Lowest energy at 2 flux quanta per cell in a rectangular lattice with plane group pm

A spinless charge in the infinite plane has H = (−i∇ − A)² + V, with

V = −0.1 C₁ + 0.1 C₂ − 0.05 C₃
C₁ = cos y
C₂ = sin y
C₃ = cos x sin y

The coordinates are the phases bᵢ·r of the cell's reciprocal basis, so ∇² = ∂x² + 0.5∂y², with energies in units of ħ²b₁²/2m. Reciprocal vectors G = (h, j) have integer entries, and |G|² = h² + 0.5j². Lengths are in units of 1/b₁. The field B = curl A is uniform, and B times the cell's area is 2π × 2. Bound the bottom E₀ of the spectrum.

Bounds are rounded outwards (lower ones down, upper ones up) unless marked ≈, and the factors exp(−X/2) and √(1 − exp(−X)) below are rounded up. Percentages come from the printed numbers.

The cell's area is 4π²/√0.5, so B ≈ 0.2250791, and without V the Landau levels are (2n + 1)B. Term by term V ≥ −(0.1×1 + 0.1×1 + 0.05×1) = −0.25, and subdividing the cell proves V ≥ v = −0.181. Hence E₀ ≥ B + v ≥ 0.0440. By the diamagnetic inequality, E₀ is also at least its value with no field, which plane waves put above −0.0198. To mix the two, let K = (−i∇ − A)² ≥ B and write H = 0.8K + (0.2K + V). The bracket is at least the bottom of −0.2∇² + V, which plane waves put above −0.0673. So E₀ ≥ 0.8B − 0.0673 ≥ 0.1127, better than either.

Let P project on the lowest Landau level. It turns a wave exp(iG·r) into exp(−X/2) times a unitary, with X = |G|²/2B. These are the waves of V and V²:

wave | G² | sum of coefficients' sizes ≤ | X | exp(−X/2) ≤
C₁ | 0.5 | 1 | 1.1107 | 0.574
C₂ | 0.5 | 1 | 1.1107 | 0.574
C₃ | 1.5 | 1 | 3.3322 | 0.189
C₄ = cos x | 1 | 1 | 2.22 | 0.330
C₅ = cos 2y | 2 | 1 | 4.44 | 0.109
C₆ = sin 2y | 2 | 1 | 4.44 | 0.109
C₇ = cos x cos 2y | 3 | 1 | 6.66 | 0.036
C₈ = cos x sin 2y | 3 | 1 | 6.66 | 0.036
C₉ = cos 2x | 4 | 1 | 8.89 | 0.012
C₁₀ = cos 2x cos 2y | 6 | 1 | 13.3 | 0.002

So ‖PVP‖ ≤ 0.1×0.574 + 0.1×0.574 + 0.05×0.189 = 0.12425. Each wave leaks out of the level with amplitude √(1 − exp(−X)), so the squared coupling to higher levels is at most (0.1×0.819 + 0.1×0.819 + 0.05×0.982)² ≤ 0.0454. It's also at most ‖PV²P‖, and
V² = 0.010625 − 0.005 C₄ − 0.000625 C₅ − 0.01 C₆ + 0.005 C₇ + 0.005 C₈ + 0.000625 C₉ − 0.000625 C₁₀
makes that at most 0.010625 + 0.005×0.33 + 0.000625×0.109 + 0.01×0.109 + 0.005×0.036 + 0.005×0.036 + 0.000625×0.012 + 0.000625×0.002 ≤ 0.0139. The two blocks of H are at least B − 0.12425 ≥ 0.10082 and 3B + v ≥ 0.49423. The 2×2 matrix with that diagonal and squared coupling 0.0139 gives E₀ ≥ 0.0681, which is no improvement. From above, the level's Gaussian state damps each wave by exp(−X). Centred at (1, 5/3)π, where C₁ ≈ 0.500, C₂ ≈ −0.866 and C₃ ≈ 0.866, it gives E₀ ≤ 0.1786.

The unitaries for (1, 0) and (0, 1) commute up to exp(±2πi × 1/2), so they reduce to 2×2 clock and shift matrices, times phases exp(iθ₁) and exp(iθ₂). Now let P keep N levels. At each θ, Ritz's method gives an upper bound. Any E < (2N + 1)B + v is a lower one if no eigenvalue falls below it on subtracting [PV²P − (PVP)²]/[(2N + 1)B + v − E] (Schur). The best state's energy is stationary in θ, so a grid of half-spacing δ misses it by at most ½Σ|V(G)|(|h| + |j|)²δ² ≈ 0.171δ², an allowance that the lower bounds include.

N | (2N + 1)B + v | E₀ ≥ | E₀ ≤ | width/(B − E₀) | allowance for θ | time
1 | 0.49 | 0.1296 | 0.1437 | 16% | 0.00014 | 0.4 s
2 | 0.94 | 0.1371 | 0.1436 | 7.5% | 0.00014 | 0.4 s
4 | 1.84 | 0.13884 | 0.13937 | 0.62% | 1.6×10⁻⁵ | 1.1 s
8 | 3.65 | 0.138928 | 0.138949 | 0.024% | 1.6×10⁻⁵ | 1.1 s

So 0.138928 ≤ E₀ ≤ 0.138949, and the lattice lowers the energy by between 0.086130 and 0.086152. The lowest level's upper bound alone finds 94% of the proved 0.086130. At other fields:

flux quanta | B | E₀ | B − E₀
0 | 0 | [−0.0198, −0.0197] | [0.0197, 0.0198]
1 | 0.11254 | [0.0525, 0.0527] | [0.0598, 0.0601]
2 | 0.2250791 | [0.138928, 0.138949] | [0.086130, 0.086152]
4 | 0.45016 | [0.3400, 0.3404] | [0.1097, 0.1102]